Necessary and sufficient conditions for the tail 1/r⁸ with interior 2 − r to bind

In the continuum in three dimensions, H = −∇² − g v(r) (ħ = 1, mass ½), with v(r) = 2 − r for r < 1 and v(r) = 1/r⁸ beyond. For angular momenta ℓ = 0, 1, 4, 5, 6, 7 and 15, bound the coupling at which the first bound state appears.

Bounds and their coefficients are rounded outwards (lower bounds down, sufficient couplings up). The table of lower bounds and the errors come from the printed numbers.

With t = ln r and λ = ℓ + ½, a sector binds exactly when some w(t), which stands for √r times the radial function, has ∫(w′² + λ²w²) dt < g∫q w² dt, where q = r²v. Hölder's inequality and the sharp Sobolev inequality on the line then require g^p I(p) ≥ C(2λ)^(2p−1), with I(p) = ∫q^p dt and C = p^p Γ(p)²/((p − 1)^(p−1) Γ(2p)) (Glaser–Martin–Grosse–Thirring). p = 1 is Bargmann's condition.

I(1) = ∫₀¹ [2r − r²] dr + ∫₁^∞ dr/r⁷ = 1 − 1/3 + 1/6 = 5/6 ≈ 0.833333, so g ≥ 12λ/5
I(5/4) ≈ 0.683261, so g ≥ 3.4969λ^(6/5)
I(3/2) ≈ 0.581075, so g ≥ 3.6674λ^(4/3)
I(2) = ∫₀¹ [4r³ − 4r⁴ + r⁵] dr + ∫₁^∞ dr/r¹³ = 1 − 4/5 + 1/6 + 1/12 = 9/20 = 0.45, so g ≥ 3.4426λ^(3/2)
I(3) = ∫₀¹ [8r⁵ − 12r⁶ + 6r⁷ − r⁸] dr + ∫₁^∞ dr/r¹⁹ = 4/3 − 12/7 + 3/4 − 1/9 + 1/18 = 79/252 ≈ 0.313492, so g ≥ 2.8425λ^(5/3)
I(4) = ∫₀¹ [16r⁷ − 32r⁸ + 24r⁹ − 8r¹⁰ + r¹¹] dr + ∫₁^∞ dr/r²⁵ = 2 − 32/9 + 12/5 − 8/11 + 1/12 + 1/24 = 959/3960 ≈ 0.242172, so g ≥ 2.4460λ^(7/4)
I(6) = ∫₀¹ [64r¹¹ − 192r¹² + 240r¹³ − 160r¹⁴ + 60r¹⁵ − 12r¹⁶ + r¹⁷] dr + ∫₁^∞ dr/r³⁷ = 16/3 − 192/13 + 120/7 − 32/3 + 15/4 − 12/17 + 1/18 + 1/36 = 519/3094 ≈ 0.167744, so g ≥ 2.0090λ^(11/6)
p → ∞ is Hardy's bound. q peaks at r = 1, and q ≤ 1 gives g ≥ λ².

The resulting lower bounds on g are:
ℓ | p = 1 | 5/4 | 3/2 | 2 | 3 | 4 | 6 | ∞
0 | 1.20 | 1.522 | 1.455 | 1.21 | 0.895 | 0.727 | 0.563 | 0.250
1 | 3.60 | 5.68 | 6.29 | 6.32 | 5.58 | 4.97 | 4.22 | 2.25
4 | 10.8 | 21.2 | 27.2 | 32.8 | 34.86 | 34.0 | 31.6 | 20.2
5 | 13.2 | 27.0 | 35.6 | 44.4 | 48.7 | 48.3 | 45.7 | 30.2
6 | 15.6 | 33.0 | 44.4 | 57.0 | 64.3 | 64.7 | 62.1 | 42.2
7 | 18.0 | 39.2 | 53.8 | 70.7 | 81.6 | 83.1 | 80.7 | 56.2
15 | 37.2 | 93.7 | 141 | 210 | 273 | 296 | 305.6 | 240

As v never rises, the s wave also needs √g ∫√v dr ≥ π/2 (Calogero–Cohn), and ∫√v dr ≈ 1.55228 gives g ≥ 1.02. Martin's s-wave condition is g² ∫v dr ∫r²v dr ≥ 1. Here ∫v dr = 2 − 1/2 + 1/7 = 23/14 ≈ 1.64286 and ∫r²v dr = 2/3 − 1/4 + 1/5 = 37/60 ≈ 0.616667, so g ≥ 0.99.

Any trial w gives a sufficient coupling, the left side's integral over the right's. Calogero's has a kink at r = R, and the Sobolev optimizers are smooth.
ℓ = 0: √min(r/R, R/r) with R = 0.79 gives 1/0.58898, or 1.70. √sech(ln(r/0.71)) gives (3π/8)/0.745213, or 1.581.
ℓ = 1: min(r/R, R/r)^(3/2) with R = 0.85 gives 3/0.37183, or 8.07. sech(3 ln(r/0.77)/2) gives 4/0.601521, or 6.650.
ℓ = 4: min(r/R, R/r)^(9/2) with R = 0.91 gives 9/0.17636, or 51.1. sech²(9 ln(r/0.85)/4) gives (72/5)/0.400774, or 35.94.
ℓ = 5: min(r/R, R/r)^(11/2) with R = 0.93 gives 11/0.14998, or 73.4. sech²(11 ln(r/0.86)/4) gives (88/5)/0.350511, or 50.22.
ℓ = 6: min(r/R, R/r)^(13/2) with R = 0.94 gives 13/0.13044, or 99.7. sech³(13 ln(r/0.86)/6) gives (832/35)/0.355680, or 66.84.
ℓ = 7: min(r/R, R/r)^(15/2) with R = 0.95 gives 15/0.11534, or 130.1. sech³(5 ln(r/0.87)/2) gives (192/7)/0.321283, or 85.38.
ℓ = 15: min(r/R, R/r)^(31/2) with R = 0.96 gives 31/0.060038, or 517. sech⁵(31 ln(r/0.91)/10) gives (15872/231)/0.220328, or 311.9.

A validated node count gives the true thresholds, and relative errors are measured from the middle of its interval. The table has them for the better upper bound and for the best finite p above. Its last columns share out the latter's loss, unless that is negligible, between the two inequalities, in the true state (uncertified).
ℓ | between | upper bound's error | p | its error | Hölder's share | Sobolev's
0 | 1.5470 and 1.5471 | 2.2% | 5/4 | 1.6% | 83% | 17%
1 | 6.5674 and 6.5675 | 1.3% | 2 | 3.8% | 78% | 22%
4 | 35.690 and 35.691 | 0.70% | 3 | 2.3% | 79% | 21%
5 | 49.887 and 49.888 | 0.67% | 3 | 2.4% | 78% | 22%
6 | 66.279 and 66.280 | 0.85% | 4 | 2.4% | 77% | 23%
7 | 84.847 and 84.848 | 0.63% | 4 | 2.1% | 78% | 22%
15 | 310.42 and 310.43 | 0.48% | 6 | 1.6% | 77% | 23%